Ground-state conditions on ⟨ZZ⟩ for the spin-1/2 XYZ model in a field on a 2/7-depleted triangular lattice, J = (−0.6, 1, 0.3, 0.4), η = 0.5, Δ = 0.4, h = 1.5

Spins 1/2 with Pauli matrices X, Y, Z sit on an infinite triangular lattice with 2/7 of its sites removed. Its 2D cell has five sites (A1, A2, B1, B2, C), and A2(−1,0) is A2 shifted by (−1,0) cells. Each cell's ten bonds form four symmetry classes:
class 1, J₁ = −0.6: A1–A2, A1–A2(−1,0) (making chains)
class 2, J₂ = 1: A1–B1, A1–B1(−1,0), A2–B2, A2–B2(1,0) (making chains)
class 3, J₃ = 0.3: A1–B2, A2–B1 (making dimers)
class 4, J₄ = 0.4: B1–C, B2–C(0,−1) (making three-site paths)
H = Σ J (XᵢXⱼ + η YᵢYⱼ + Δ ZᵢZⱼ) − h Σ Zᵢ counts each bond once, with η = 0.5, Δ = 0.4 and h = 1.5. Bound z₃, the mean of ⟨ZZ⟩ over the class-3 bonds, from both sides, for every periodic state that has the least energy per site, e.

Bounds and ranges are rounded outwards (lower ends down, upper ends up). Widths and percentages come from the printed numbers.

Let x₁, x₂, x₃, x₄ be the means of ⟨XX⟩ over each class, y₁, y₂, y₃, y₄ those of ⟨YY⟩ over each class, z₁, z₂, z₃, z₄ those of ⟨ZZ⟩ over each class and m(A), m(B), m(C) those of ⟨Z⟩ over each letter's sites. Then e = −0.24 x₁ + 0.8 x₂ + 0.12 x₃ + 0.16 x₄ − 0.12 y₁ + 0.4 y₂ + 0.06 y₃ + 0.08 y₄ − 0.096 z₁ + 0.32 z₂ + 0.048 z₃ + 0.064 z₄ − 0.6 m(A) − 0.6 m(B) − 0.3 m(C). A ground state is stationary, ⟨[H, O]⟩ = 0 for any local O. It is also stable, ⟨P†[H, P]⟩ ≥ 0, as no local operator P can lower its energy (Bratteli–Kishimoto–Robinson). Both conditions are linear in the state, so they survive averaging over symmetries.

Call A1 site 0 and its neighbours A2, A2(−1,0), B1, B1(−1,0), B2 sites 1 to 5. Then
  [H, X₀]/2i = −1.5 Y₀ − 0.24 Y₀Z₁ − 0.24 Y₀Z₂ + 0.4 Y₀Z₃ + 0.4 Y₀Z₄ + 0.12 Y₀Z₅ + 0.3 Z₀Y₁ + 0.3 Z₀Y₂ − 0.5 Z₀Y₃ − 0.5 Z₀Y₄ − 0.15 Z₀Y₅
  [H, Y₀]/2i = 1.5 X₀ + 0.24 X₀Z₁ + 0.24 X₀Z₂ − 0.4 X₀Z₃ − 0.4 X₀Z₄ − 0.12 X₀Z₅ − 0.6 Z₀X₁ − 0.6 Z₀X₂ + Z₀X₃ + Z₀X₄ + 0.3 Z₀X₅
For P = aX₀ + ibY₀, stability reads a²(1.5 m(A) + 0.48 z₁ − 0.8 z₂ − 0.12 z₃ + 0.6 y₁ − y₂ − 0.15 y₃) + 2ab(−1.5 − 0.48 m(A) + 0.92 m(B)) + b²(1.5 m(A) + 0.48 z₁ − 0.8 z₂ − 0.12 z₃ + 1.2 x₁ − 2x₂ − 0.3 x₃) ≥ 0 for all real a and b. In particular a = ±b gives 2.04 m(A) + 0.96 z₁ − 1.6 z₂ − 0.24 z₃ + 0.6 y₁ − y₂ − 0.15 y₃ + 1.2 x₁ − 2x₂ − 0.3 x₃ − 3 + 1.84 m(B) ≥ 0 and 3.96 m(A) + 0.96 z₁ − 1.6 z₂ − 0.24 z₃ + 0.6 y₁ − y₂ − 0.15 y₃ + 1.2 x₁ − 2x₂ − 0.3 x₃ + 3 − 1.84 m(B) ≥ 0.

Any state bounds e from above. These repeat a unit along the given cell vectors, perhaps with commuting or disjoint gates on top, so that interval arithmetic can evaluate them on the infinite lattice.
optimized unit | repeated by | e ≤
five unentangled spins | (1,0) (0,1) | −1.7223
five spins with 10 commuting gates exp(−iθSᶻSᶻ), one a bond, in local axes | (1,0) (0,1) | −1.7713
one 16-site and four 1-site clusters | (4,0) (1,−1) | −1.7676
one 15-site cluster joined by three 4-site and one 3-site gate | (3,0) (1,−1) | −1.7758

The matrix ⟨P†Q⟩ over any list of operators is positive semidefinite in every state. A ground state averaged over symmetries keeps its energy, so entries can be equated under translations and 4 point operations, and many vanish or coincide by spin symmetries and time reversal. Optimizing over the remaining entries, or moments, is a semidefinite program, whose dual certificate is verified in interval arithmetic. Lists are centred on A1, B1 and C, with 1 included, and reach is the sum of an operator's sites' distances from the centre, in bonds. This positivity uses X, Y, Z to reach 2 (39+36+27); H's own bond strings to reach 2 (27+18+6); other Pauli strings on bonds to reach 2 (54+36+12); products of spins two steps apart to reach 2 (117+99+63). Stability uses X, Y, Z to reach 1 (18+15+9); bond strings to reach 1 (45+36+18). The equations come from those short products O of two listed operators whose commutator needs no new moment. Each row minimizes and maximizes z₃, and also e where no trial energy is assumed.
row | constraints | moments | equations | z₃ | width, of the possible 2 | e | seconds for z₃
1 | positivity, and e at most the unentangled state's | 1424 | 0 | −0.251 to 0.333 | 29% | ≥ −1.7876 | 4
2 | positivity, and e at most the best trial state's | 1424 | 0 | −0.088 to 0.158 | 12% | ≥ −1.7876 | 5
3 | positivity and stationarity, with no trial state | 1424 | 59 | −1.000 to 1.000 | 100% | −1.7867 to 1.8837 | 4
4 | row 3, and stability for P on one site | 1424 | 59 | −0.764 to 0.904 | 83% | −1.7867 to −0.9820 | 5
5 | row 3, and stability for sums of one-site operators | 1424 | 59 | −0.600 to 0.807 | 70% | −1.7867 to −1.1234 | 5
6 | row 5, with bond strings in those sums | 1424 | 59 | −0.454 to 0.622 | 54% | −1.7866 to −1.2334 | 5
7 | row 6 without stationarity | 1424 | 0 | −0.498 to 0.651 | 57% | −1.7873 to −1.2260 | 6
8 | row 6, and e at most the best trial state's | 1424 | 59 | −0.023 to 0.101 | 6.2% | ≥ −1.7866 | 6
9 | row 8 with longer lists | 3398 | 65 | 0.012 to 0.082 | 3.5% | ≥ −1.7816 | 61

Row 9 takes H's own bond strings to reach 4 (60+57+36); three-spin products to reach 2 (270+162+27) for positivity. The trial energy alone (row 2) leaves a window of 0.246, stability and stationarity alone (row 6) leave 1.076, and together (row 8) they leave 0.124. With no wavefunction at all, the conditions prove e ≤ −1.2334, which is weaker than even the unentangled state.

The rows' certificates aren't printed. Row 9 gives the best lower bound on e, and a trial state the best upper one. So −1.7816 ≤ e ≤ −1.7758, which is 0.0535 to 0.0593 below the unentangled state's −1.7223. Diagonalizing 10 sites with periods (2,0) (1,−1) gives an uncertified −1.7783.
The result is 0.012 ≤ z₃ ≤ 0.082, from row 9. The unentangled state has 0.151, which is ruled out, and the best trial state has 0.057. Row 8 also bounds other symmetry-averaged means:
mean | proved range
x₁ | 0.732 to 0.834
x₂ | −0.847 to −0.781
x₃ | −0.830 to −0.728
XX on A1–C (2 steps apart) | 0.263 to 0.443
XX on A1–A1(1,0) (2 steps apart) | 0.738 to 0.842
XX on A1–A2(1,0) (3 steps apart) | 0.671 to 0.879

At other fields, row 6 needs no trial state to give:
h | z₃ | e | width of e's range, relative to its lower end
0.5 | −0.725 to 0.571 | −1.4733 to −0.5877 | 60%
1 | −0.642 to 0.522 | −1.5988 to −0.8571 | 46%
2 | −0.079 to 0.815 | −2.0345 to −1.7009 | 16%
2.5 | 0.231 to 0.887 | −2.3470 to −2.2010 | 6.2%
3.5 | 0.926 to 0.971 | −3.1981 to −3.1909 | 0.23%